Bose–Hubbard model on the square–octagon lattice at filling 1

Each site of the infinite square–octagon lattice (the 4.8.8 tiling, whose squares are joined by link bonds) holds any number of bosons, n = b†b. A site has 2 square bonds and 1 link bond.
H = −Σ_square K_ij − ¼ Σ_link K_ij + Σ u_i, with K_ij = b_i†b_j + h.c. and u = 10n(n − 1).
Bound e, the lowest energy per site at mean density ⟨n⟩ = 1.

Bounds and percentage ranges are rounded outwards (lower ends down, upper ends up). Gaps and other percentages come from the printed numbers.

Anderson's bound writes H as a sum of overlapping cluster Hamiltonians h, each at least its lowest level. A chemical potential handles the density: replacing u by v = u − 1.3n shifts e by −1.3. Each h conserves N = Σ n, so small N can be diagonalized (levels at or near the minimum are rounded down, to certified floors). For the tail of large N, h is bounded by a sum of one-site floors, since ±K_ij ≤ n_i + n_j.
A square bond has h = −K₁₂ + (4/9)(v₁ + v₂). On |1, 1⟩, |2, 0⟩ (symmetrized) it is [−52/45, −2; −2, 116/15]. For N = 0…2 the lowest levels are 0, −1.5778, −1.58483. For whole n the floor is (40/9)n² − (271/45)n ≥ 8n − 154/15 on each end, so h ≥ 8N − 308/15, which is at least 3.46666 from N = 3 on.
A link bond has 1/4 times the h of a square bond.
So e ≥ 1.3 − 1.58483 + 1/2 × (−0.39621) ≥ −0.4830.

Trial states bound e from above. The best Gutzwiller product of one-site states that was found has n = 1. On-site energy 0 and hopping 0 give e ≤ 0.0000. Products of clusters of 2 sites, holding 1/2 of the square bonds, give −0.0990. Those of 4 sites, holding all the square bonds, give −0.2045.

In the table, a cluster's bonds first have equal weights within a class, each with its share of its ends. Then each u, n and bond gets its own weight. The chemical potential is optimized for every entry. Sectors up to the listed N (lower for a row's smaller clusters) are certified one by one, on symmetric states, which hold the lowest level by Perron–Frobenius. A star is all the bonds at one site. A double star is a bond and every bond that touches it. 'With all neighbours' adds every adjacent site, and all bonds among them. An asterisk means that the tail's floor is reached, so a higher N could do better. Gaps from the reweighted bounds to −0.2045 are relative to T = 0.417, the size of the hopping energy in the cluster product.
clusters | sites | N ≤ | states in the largest sector | e ≥ (equal) | e ≥ (reweighted) | gap | seconds
bonds | 2, 2 | 24 | 13 | −0.4830 | −0.4830 | 67% | 0.2
stars | 4 | 16 | 525 | −0.2897 | −0.2408 | 8.7% | 1
4-rings + link bonds | 4, 2 | 8 | 29 | −0.2851 | −0.2829 | 19% | 0.07
double stars | 6, 6 | 23 | 49140 | −0.2736 | −0.2176* | 3.1% | 68
bonds with all neighbours | 6, 6 | 23 | 49140 | −0.2545 | −0.2146* | 2.4% | 56
4-rings with all neighbours | 8 | 17 | 45342 | −0.2240 | −0.2170* | 3.0% | 18

For the bonds with all neighbours, leaving the weights of n, of u or of the bonds unoptimized gives −0.2322, −0.2507 or −0.2297. With all weights free, also making equivalent sites agree on every P(n) up to n = 4 gives −0.2142. Thus −0.2142 ≤ e ≤ −0.2045, and the Gutzwiller bound is too high by 49% to 52% of T.

With the hopping scaled by s, using reweighted stars:
s | e ≥ | Gutzwiller e ≤ | its largest |⟨b⟩|
1/4 | −0.0135 | 0.0000 | 0
1/2 | −0.0561 | 0.0000 | 0
3/4 | −0.1309 | 0.0000 | 0
5/4 | −0.3881 (limited by the tail) | 0.0000 | 0
3/2 | −0.5734 | 0.0000 | 0
2 | −1.0578 (limited by the tail) | −0.2123 | 0.59
As e is concave in s, the true hopping energy at s = 1 is at least (−0.3881 + 0.2045)/0.25 = −0.7344 and at most (−0.2045 + 0.0561)/0.5 = −0.2968.